²⁶Al in the d5/2–s1/2 shell model with a Gaussian force

²⁶Al is modelled as five protons and five neutrons outside an inert ¹⁶O core, in the finite basis of the orbits 0d5/2 and 1s1/2 at ε = 0 and 0.9 MeV. They interact only through the force v exp(−r₁₂²/(0.6 b)²), for oscillator orbitals of length b, with v = −72, −48, 24 and 120 MeV in triplet-even, singlet-even, triplet-odd and singlet-odd states. Bound the ground-state energy E, the lowest of 388 levels.

Bounds are rounded outwards (lower ones down, upper ones up). Gaps come from the printed numbers.

Diagonal elements of the interaction V, in MeV:
d5/2–d5/2, J = 0…5: −1.52, −0.50, −0.29, −0.68, −0.13, −1.63
d5/2–s1/2, J = 2, 3: −0.06, −1.43 (T = 0) and −0.50, 0.17 (T = 1)
s1/2–s1/2, J = 0, 1: −1.35, −2.02
Between J = 0 pairs in d5/2, s1/2, V ≈ [−1.52, −0.53; −0.53, −1.35].

Average over all determinants of protons (d5/2)⁵, neutrons (d5/2)⁵. Pair counts times means of the unrounded V, isospin 0 then 1, are (175/12)·(−1.1536) + (365/12)·(−0.2748) for d5/2–d5/2. With Σε = 0, this centroid gives E ≤ −25.18.

H is the sum over 45 pairs of V + (ε₁ + ε₂)/9, whose lowest eigenvalues, with their (J, T), are at least −2.016 (1, 0), −1.895 (0, 1), −1.795 (3, 0) and −1.635 (5, 0). So E ≥ 45·(−2.016) ≥ −90.72. By Yang's bound one pair state holds at most 10·8/(2·16) = 5/2 pairs, so filling the multiplets gives E ≥ (15/2)·(−2.016) + (15/2)·(−1.895) + (35/2)·(−1.795) + (25/2)·(−1.635) ≥ −81.19.

Minimizing ⟨H⟩ over two-body density matrices that obey necessary conditions gives a lower bound. Coupled to good angular momentum, the matrix has 16 entries. D, Q and G require ⟨O†O⟩ ≥ 0 for O = aa, a†a† and a†a, and T1 and T2 require ⟨O†O + OO†⟩ ≥ 0 for a†a†a† and a†a†a, in blocks labelled by the rank and isospin of O. Where a row's optimum clearly violates a block not yet imposed, one is named.
conditions | blocks, largest size | E ≥ | gap | violated eigenvalue | time
D | 8, 2 | −90.71 | 3561% | G(0, 1): −18 | 10 ms
DQ | 16, 2 | −42.47 | 866% | G(2, 0): −1.4 | 20 ms
DG | 20, 3 | −32.51 | 309% | Q(3, 0): −0.25 | 30 ms
DQG | 28, 3 | −30.99 | 225% | T2(3/2, 1/2): −0.16 | 30 ms
+T1 | 40, 6 | −30.87 | 218% | T2(3/2, 1/2): −0.12 | 50 ms
+T2 | 55, 18 | −29.07 | 117% | – | 90 ms
From above, Hartree–Fock (70 ms) gives −26.32 and diagonalization (388 states, 30 ms) gives −26.97. So −29.07 ≤ E ≤ −26.97 MeV, with the lower bound from the +T2 row, whose own certificate isn't printed. Gaps to that upper bound are shares of 1.79 MeV, the trial state's gain below the centroid.

In the trial state, the DQG certificate's squares make up its gap of 4.02 MeV (G 92%, Q 8%). Of its 12 G blocks, these matter most. Listed, from unrounded values, are the lowest eigenvalue at the DQ optimum, the MeV lost if the block is dropped, its squares' value in the trial state, and the main transitions in its leading square.
block | eigenvalue | loss | value | transitions
(0, 1) | 0.09 | 5.3 | 1.26 | 82% d5/2→d5/2, 18% s1/2→s1/2
(1, 1) | −0.38 | 1.1 | 1.04 | 59% s1/2→s1/2, 41% d5/2→d5/2
(1, 0) | −1.24 | 0.86 | 0.02 | 100% d5/2→d5/2
(3, 1) | −0.24 | 0.38 | 1.03 | 46% d5/2→d5/2, 35% s1/2→d5/2, 19% d5/2→s1/2
(3, 0) | −1.20 | 0.37 | 0.11 | 89% d5/2→d5/2, 7% s1/2→d5/2
(2, 0) | −1.36 | 0.32 | 0.17 | 60% s1/2→d5/2, 40% d5/2→s1/2
(5, 0) | −1.14 | 0.023 | 0.04 | 100% d5/2→d5/2

The orbits' occupations (uncertified), and the number of pairs in the fullest J = 0 isotriplet, with I the total spin:
optimum | d5/2 | s1/2 | pairs | ⟨I²⟩
DQ | 8.26 | 1.74 | 13.25 | −132.6
DQG | 7.97 | 2.03 | 3.54 | 0.0
+T1 | 7.80 | 2.20 | 3.68 | 0.0
+T2 | 8.97 | 1.03 | 3.05 | 0.5
Hartree–Fock | 9.83 | 0.17 | 1.92 | 31.0
diagonalization | 8.78 | 1.22 | 2.92 | 0.0

With ⟨H⟩ ≤ −26.97 added, the last rung proves that the lowest state has, on average, 6.11 to 9.94 nucleons in d5/2 and 0.06 to 3.89 in s1/2. So d5/2 holds at least 0.06 fewer than the 10 of simple filling.